A lower bound on the ²P° energy of Rb³²⁺ from three moments of the distance between electrons

In Rb³²⁺, N = 5 electrons move around a fixed nucleus of charge Z = 37. In atomic units their nonrelativistic Hamiltonian is H = Σ h_i + Σ 1/r_ij, with h = −½∇² − Z/r and the second sum over the 10 pairs. We bound E, the lowest energy with total spin S = 1/2, orbital angular momentum L = 1 and odd parity, in the continuum and not just in a basis set. H conserves those and the z components of S and L, so we fix them all. States and levels of H always mean those of this sector. Working is shown rounded, but the final bounds have been verified in interval arithmetic from the exact integrals. Bounds on E are rounded outwards, and the windows between them come from the printed numbers. Some other working uses unrounded values, so its last digits may not match, and a number printed as zero may only be small.

Shells and pairs
The levels of h are −Z²/2n², which is −684.5 for the K shell (1s) and −171.125 for the L shell (2s and 2p). Call everything orthogonal to them external, or X. There h ≥ −Z²/18 = −76.1. The lowest occupation of the shells is K²L³, with a one-electron energy of −(11/8)Z² = −1882.375. It has two ²P° terms, from the configurations A = 1s² 2s² 2p and B = 1s² 2p³.

The mean of any function of r₁₂ in a pair state is a combination of the direct and exchange radial integrals F^k and G^k of its k-th Legendre component. For Z = 1 these are:
integral | r₁₂ | 1/r₁₂ | 1/r₁₂²
F⁰(1s,1s) | 35/16 | 5/8 | 2/3
F⁰(1s,2s) | 1007/162 | 17/81 | 0.09007
G⁰(1s,2s) | −896/19683 | 16/729 | 512/10935
F⁰(1s,2p) | 2549/486 | 59/243 | 0.08833
G¹(1s,2p) | −896/2187 | 112/2187 | 256/3645
F⁰(2s,2s) | 2167/256 | 77/512 | 4/105
F⁰(2s,2p) | 2001/256 | 83/512 | 17/420
G¹(2s,2p) | −837/256 | 45/512 | 3/56
F⁰(2p,2p) | 1815/256 | 93/512 | 11/210
F²(2p,2p) | −165/256 | 45/512 | 2/21

They scale as 1/Z, Z and Z². Here are the pair states at Z = 37, with the mean number of pairs that the ²P° terms have in each.
pair | number in A | number in B | integrals | ⟨r₁₂⟩ | ⟨1/r₁₂⟩ | ⟨1/r₁₂²⟩
1s² ¹S | 1 | 1 | F⁰ | 0.05912 | 23.12 | 912.7
1s2s ¹S | 1 | 0 | F⁰ + G⁰ | 0.1668 | 8.578 | 187.4
1s2s ³S | 3 | 0 | F⁰ − G⁰ | 0.1692 | 6.953 | 59.20
1s2p ¹P° | 1/2 | 3/2 | F⁰ + (1/3)G¹ | 0.1381 | 9.615 | 153.0
1s2p ³P° | 3/2 | 9/2 | F⁰ − (1/3)G¹ | 0.1454 | 8.352 | 88.87
2s² ¹S | 1 | 0 | F⁰ | 0.2288 | 5.564 | 52.15
2s2p ¹P° | 1/2 | 0 | F⁰ + (1/3)G¹ | 0.1818 | 7.082 | 79.86
2s2p ³P° | 3/2 | 0 | F⁰ − (1/3)G¹ | 0.2407 | 4.914 | 30.97
2p² ¹S | 0 | 2/3 | F⁰ + (2/5)F² | 0.1846 | 8.021 | 123.9
2p² ³P | 0 | 3/2 | F⁰ − (1/5)F² | 0.1951 | 6.070 | 45.63
2p² ¹D | 0 | 5/6 | F⁰ + (1/25)F² | 0.1909 | 6.851 | 76.92
The pairs 2s² ¹S and 2p² ¹S have the same symmetry. The element between them, −G¹(2s,2p)/√3, is 0.05102 for r₁₂, −1.878 for 1/r₁₂ and −42.34 for 1/r₁₂². That is all that connects A and B, with a factor √6/3.

The upper bound
Summed over the pairs, the repulsion is 23.12 + 8.578 + 3·6.953 + (1/2)·9.615 + (3/2)·8.352 + 5.564 + (1/2)·7.082 + (3/2)·4.914 = 86.4 in A, likewise 95.3 in B, and −1.5 between them. The lower eigenvalue of that matrix is 86.1, so the hydrogenic state has the energy −1796.3. With Z − q in place of Z in its orbitals, it has −(11/8)(Z² − q²) + 2.328(Z − q). That is least at q = 0.846, and gives E ≤ −1797.2. Hydrogenic orbitals with the separate charges 36.7 for 1s, 35.6 for 2s and 34.8 for 2p, made orthogonal in order of n, give E ≤ −1797.5 from A alone.

A first lower bound
Bazley's inequality says that 1/r₁₂ ≥ Π(Π r₁₂ Π)⁻¹Π for any projector Π on pair states. For each pair we may choose Π according to where the other electrons are, since that commutes with everything that acts on the pair. Take Π to project on the KK, KL or LL pair states, whichever makes the number of K electrons 2. The resulting Hamiltonian conserves the occupation of the shells. With two K electrons, each pair within the K and L shells keeps a repulsion of 1/⟨r₁₂⟩. The exception is 2s² ¹S with 2p² ¹S, whose 2 × 2 matrix has to be inverted. That gives them 4.658 and 5.771, with −1.287 between them. All other pairs keep nothing.

In K²L³ the repulsion kept is 16.91 + 5.996 + 3·5.909 + (1/2)·7.243 + (3/2)·6.876 + 4.658 + (1/2)·5.501 + (3/2)·4.154 = 68.2 in A, likewise 74.6 in B, and −1.1 between them. The lower eigenvalue of that matrix is 68.0, which gives an energy of −1814.3. In K²L²X, the K and L electrons must have spin 0 or 1. Of such terms, 1s² 2s² with 1s² 2p² ¹S keeps the least repulsion, 16.91 + 5.996 + 3·5.909 + 4.658 = 45.3 in 1s² 2s², likewise 50.6 in 1s² 2p², and −1.3 between them. The lower eigenvalue of that matrix is 45.0. In the same way, each other occupation that occurs in the sector has a floor under its energy.
occupation | one-electron energy ≥ | lowest term | repulsion kept | floor
K²L²X | −1787.3 | 1s² 2s² with 1s² 2p² ¹S | 45.0 | −1742.3
K²LX² | −1692.2 | 1s² 2s ²S | 28.8 | −1663.5
KL⁴ | −1369.0 | – | 0 | −1369.0
KL³X | −1273.9 | – | 0 | −1273.9
KL²X² | −1178.9 | – | 0 | −1178.9
L⁵ | −855.6 | – | 0 | −855.6
L⁴X | −760.6 | – | 0 | −760.6
L³X² | −665.5 | – | 0 | −665.5
Of the remaining occupations that symmetry doesn't rule out, K²X³ has the lowest floor, −1580.3.
Every floor is higher, so E ≥ −1814.4.

Spending the spare energy
The other occupations have energy to spare, and we can trade it for more repulsion in the lowest one. Write V = 1/r₁₂, W = Π(Π r₁₂ Π)⁻¹Π and Q = 1 − Π. Bazley's inequality loses Δ = ΠVΠ − W. For any operator Y, expanding (1 − r₁₂Y)†V(1 − r₁₂Y) ≥ 0 gives V ≥ Y + Y† − Y†r₁₂Y. With Y = (1 − τ)W + τVΠ, that is V ≥ ΠVΠ − (1 − τ)²Δ + τ(QVΠ + ΠVQ). The last term takes the pair out of Π, and we remove it by completing a square with any κ > 0:
V ≥ ΠVΠ − (1 − τ)²Δ − τ²σ²/κ − κQ, where σ² = ΠV²Π − (ΠVΠ)².
The best τ is Δκ/(Δκ + σ²), which recovers τΔ. In return, a pair that is outside Π now attracts with strength κ. We use this only where the other electrons' shells are those of K²L³ less a pair in Π, with its own κ and τ for KK, KL and LL pairs, and keep Bazley's inequality elsewhere.

For example, 1s2s ³S has Δ = 6.953 − 1/0.1692 = 1.04 and σ² = 59.20 − 6.953² = 10.9. For small κ a class of pairs recovers about κΔ²/σ². Summed over the pairs:
pairs | Δ | σ² | Δ²/σ² in A
KK | 6.21 | 378 | 0.10
KL | 9.11 in A, 10.2 in B | 205 in A, 177 in B | 0.40
LL | 2.84 in A, 4.26 in B, −0.482 between | 42.7 in A, 75.5 in B, −13.7 between | 0.19

Each other occupation pays for every pair whose removal leaves the same shells as removing a pair from K²L³. Its spare energy, the height of its floor above −1814.3, has to cover both that payment and the gain in the bound.
occupation | spare energy | payment
K²L²X | 72.0 | 2κ_KL + 2κ_LL
K²LX² | 150.9 | κ_LL
KL⁴ | 445.3 | 4κ_KK + 6κ_KL
KL³X | 540.4 | κ_KK + 3κ_KL
KL²X² | 635.5 | κ_KL
L⁵ | 958.7 | 10κ_KK
L⁴X | 1054 | 4κ_KK
L³X² | 1149 | κ_KK

The occupation with the least to spare for each payment is K²L²X. A unit of its spare energy buys at first 0.40/2 = 0.20 from KL pairs or 0.19/2 = 0.094 from LL pairs. It pays nothing for KK pairs, so only the other occupations limit κ_KK. We optimize the prices in several forms, to two digits, and note which occupation has the least left over.
form | κ_KK | κ_KL | κ_LL | least left over | gain
all equal | 16 | 16 | 16 | K²L²X | 6.5
only KK pairs | 95 | 0 | 0 | L⁵ | 3.8
only KK and KL pairs | 62 | 31 | 0 | K²L²X | 8.4
only KK and LL pairs | 95 | 0 | 33 | K²L²X | 5.7
all free | 76 | 22 | 9.1 | KL⁴ | 9.0

The proof
KK pairs: σ²/κ is 378/76 = 4.97, so take τ = 0.56 ≈ 6.21/(6.21 + 4.97). The loss is 0.44²·6.21 + 0.56²·4.97 = 2.76.
KL pairs: σ²/κ is 205/22 = 9.33, so take τ = 0.49 ≈ 9.11/(9.11 + 9.33). The loss is 0.51²·9.11 + 0.49²·9.33 = 4.61 in A, 4.58 in B.
LL pairs: σ²/κ is 42.7/9.1 = 4.70, so take τ = 0.38 ≈ 2.84/(2.84 + 4.70). The loss is 0.62²·2.84 + 0.38²·4.70 = 1.77 in A, 2.84 in B, −0.403 between.
So K²L³ keeps a repulsion of 77.2 in A, 85.1 in B and −1.1 between them, with the lower eigenvalue 77.1, for an energy of −1805.3. After paying, the lowest other floors are −1369.0 − 4·76 − 6·22 = −1805.0 for KL⁴, −1742.3 − 2·22 − 2·9.1 = −1804.5 for K²L²X and −1663.5 − 9.1 = −1672.6 for K²LX².

Result
−1805.4 ≤ E ≤ −1797.5. The window of 7.9 is 9.2% of the hydrogenic state's repulsion, where Bazley's inequality alone left 16.9.